When does the well e^(−r) (1 − e^(−r))³ first bind in the s wave? Pointwise and averaged bounds

Take H = −∇² − g v(r) (ħ = 1, mass ½) in the continuum in three dimensions, with v(r) = e^(−r) (1 − e^(−r))³. Bound states with ℓ = 0 appear at g = g₁, g₂, …. Write the radial function at zero energy as f/r, and bound g₁ by iterating from f₀ = 1. Compare the start 1 − e^(−r), and the case of v multiplied by e^(−r).

Bounds are rounded outwards (lower ones down, upper ones up), and Temple's parameter ρ is rounded down. Errors and gaps come from the printed numbers.

Let h = Gf be the bounded solution of −h″ = v f with h(0) = 0. G has a positive kernel and eigenvalues 1/gⱼ, so g₁ lies between the extremes of f/Gf for any positive f (Collatz–Wielandt). Put fₙ₊₁ = Gfₙ.

v f₀ = e^(−r) − 3e^(−2r) + 3e^(−3r) − e^(−4r)
f₁ = 25/48 − e^(−r) + 3e^(−2r)/4 − e^(−3r)/3 + e^(−4r)/16
f₀/f₁ has its minimum 1/(25/48) = 48/25 = 1.92 at r = ∞, and diverges at r = 0. Indeed f₀ − (48/25)f₁ = z(48 − 36z + 16z² − 3z³)/25 ≥ 0, with z = e^(−r).
v f₁ = 25e^(−r)/48 − 41e^(−2r)/16 + 85e^(−3r)/16 − 293e^(−4r)/48 + 69e^(−5r)/16 − 31e^(−6r)/16 + 25e^(−7r)/48 − e^(−8r)/16
f₂ = 817777/3763200 − 25e^(−r)/48 + 41e^(−2r)/64 − 85e^(−3r)/144 + 293e^(−4r)/768 − 69e^(−5r)/400 + 31e^(−6r)/576 − 25e^(−7r)/2352 + e^(−8r)/1024
f₁/f₂ has its minimum (25/48)/(817777/3763200) = 1960000/817777 ≈ 2.3967 at r = ∞, and has its maximum, from the slopes, (1/4)/(1217/13440) = 3360/1217 ≈ 2.7609 at r = 0. Then f₃ and f₄ are found in the same way, but not written out.

G is symmetric, so aᵢ₊ⱼ = ∫₀^∞ v fᵢ fⱼ dr depends only on i + j, and each aₖ/aₖ₊₁ is a Rayleigh quotient above g₁.
a₀ = 1 − 3/2 + 1 − 1/4 = 1/4 = 0.25
a₁ = 25/48 − 41/32 + 85/48 − 293/192 + 69/80 − 31/96 + 25/336 − 1/128 = 1217/13440 ≈ 0.09055060, a₀/a₁ = 3360/1217 ≈ 2.760887
a₂ = 381319/10644480 ≈ 0.03582317, a₁/a₂ = 963864/381319 ≈ 2.527710
a₃ ≈ 0.014295124, a₂/a₃ ≈ 2.505971
a₄ ≈ 0.0057106034, a₃/a₄ ≈ 2.503260

Temple's inequality needs a number ρ ≤ g₂. Here Tr G = ∫ r v dr = 25/48 ≈ 0.52083, so g₁ ≤ a₁/a₂ ≤ 2.528 gives g₂ ≥ 1/(25/48 − 1/2.528) ≥ 7.98. With ρ = 7.98, g₁ ≥ (ρaₖ₊₁ − aₖ)/(ρaₖ₊₂ − aₖ₊₁) if the numerator is positive, and k = 0 gives about 0.472594/0.195318. The row for fₙ gives the extremes of fₙ₋₁/fₙ, and then Temple's lower and Rayleigh's upper bound from the unrounded moments up to a₂ₙ, each pair with its relative gap.

iterate | least ratio | greatest | gap/g₁ | Temple | Rayleigh | gap/g₁
f₁ | 1.92 | none | open | 2.419 | 2.528 | 4.4%
f₂ | 2.39 | 2.77 | 15% | 2.50202 | 2.50326 | 0.050%
f₃ | 2.486 | 2.528 | 1.7% | 2.502824 | 2.5028471 | 0.00092%
f₄ | 2.5003 | 2.5060 | 0.23% | 2.50283882 | 2.50283926 | 0.000018%

A validated node count gives 2.502839103 < g₁ < 2.502839104, and g₂ ≈ 18.06. Measured from the middle of that interval, the last step divided the least ratio's error by 6.6 and Rayleigh's by 51. Knowing g₂ ≥ 18 would raise Temple's bound at f₂ to 2.502821, and cut its error from 0.033% to 0.00072%.

Starting instead from f₀ = 1 − e^(−r):
v f₀ = e^(−r) − 4e^(−2r) + 6e^(−3r) − 4e^(−4r) + e^(−5r)
f₁ = 137/300 − e^(−r) + e^(−2r) − 2e^(−3r)/3 + e^(−4r)/4 − e^(−5r)/25
f₀/f₁ has its minimum 1/(137/300) = 300/137 ≈ 2.1898 at r = ∞, and has its maximum, from the slopes, 1/(1/5) = 5 at r = 0. Indeed f₀ − (300/137)f₁ = z(1 − z)(163 − 137z + 63z² − 12z³)/137 ≥ 0, with z = e^(−r).
v f₁ = 137e^(−r)/300 − 237e^(−2r)/100 + 537e^(−3r)/100 − 2137e^(−4r)/300 + 25e^(−5r)/4 − 379e^(−6r)/100 + 461e^(−7r)/300 − 37e^(−8r)/100 + e^(−9r)/25
f₂ = 189415/1016064 − 137e^(−r)/300 + 237e^(−2r)/400 − 179e^(−3r)/300 + 2137e^(−4r)/4800 − e^(−5r)/4 + 379e^(−6r)/3600 − 461e^(−7r)/14700 + 37e^(−8r)/6400 − e^(−9r)/2025
f₁/f₂ has its minimum (137/300)/(189415/1016064) = 11600064/4735375 ≈ 2.4497 at r = ∞, and has its maximum, from the slopes, (1/5)/(155/2016) = 2016/775 ≈ 2.6013 at r = 0.
a₀ = 1 − 5/2 + 10/3 − 5/2 + 1 − 1/6 = 1/6 ≈ 0.1666667
a₁ = 4127/63000 ≈ 0.06550794, a₀/a₁ = 10500/4127 ≈ 2.544221
a₂ = 20537/786240 ≈ 0.02612052, a₁/a₂ = 1287624/513425 ≈ 2.507911
So a₁/a₂ gives g₁ ≤ 2.5080, an error of 0.21% instead of 1.0%, and f₁/f₂ lies between 2.449 and 2.602, a gap of 6.1% instead of 15%.

For v multiplied by e^(−r), from f₀ = 1:
v f₀ = e^(−2r) − 3e^(−3r) + 3e^(−4r) − e^(−5r)
f₁ = 77/1200 − e^(−2r)/4 + e^(−3r)/3 − 3e^(−4r)/16 + e^(−5r)/25
f₀/f₁ has its minimum 1/(77/1200) = 1200/77 ≈ 15.584 at r = ∞, and diverges at r = 0.
v f₁ = 77e^(−2r)/1200 − 77e^(−3r)/400 − 23e^(−4r)/400 + 1223e^(−5r)/1200 − 31e^(−6r)/16 + 741e^(−7r)/400 − 1219e^(−8r)/1200 + 123e^(−9r)/400 − e^(−10r)/25
f₂ = 2824889/846720000 − 77e^(−2r)/4800 + 77e^(−3r)/3600 + 23e^(−4r)/6400 − 1223e^(−5r)/30000 + 31e^(−6r)/576 − 741e^(−7r)/19600 + 1219e^(−8r)/76800 − 41e^(−9r)/10800 + e^(−10r)/2500
f₁/f₂ has its minimum (77/1200)/(2824889/846720000) = 54331200/2824889 ≈ 19.233 at r = ∞, and has its maximum, from the slopes, (1/20)/(769/336000) = 16800/769 ≈ 21.847 at r = 0.
a₀ = 1/2 − 1 + 3/4 − 1/5 = 1/20 = 0.05
a₁ = 769/336000 ≈ 0.002288690, a₀/a₁ = 16800/769 ≈ 21.84655
a₂ ≈ 0.00011357114, a₁/a₂ = 197940600/9822359 ≈ 20.15204
a₃ ≈ 5.6777274×10⁻⁶, a₂/a₃ ≈ 20.00292
a₄ ≈ 2.8409314×10⁻⁷, a₃/a₄ ≈ 19.98544
Tr G = 77/1200 ≈ 0.064167 and g₁ ≤ a₁/a₂ ≤ 20.16 allow ρ = 68.6. Temple's quotient at f₂ is about 0.000275921/0.0000138111, so the moments give 19.9782 ≤ g₁ ≤ 19.9855, while f₁/f₂ lies between 19.23 and 21.9. These gaps are 0.037% and 13% of the node count's g₁ ≈ 19.98.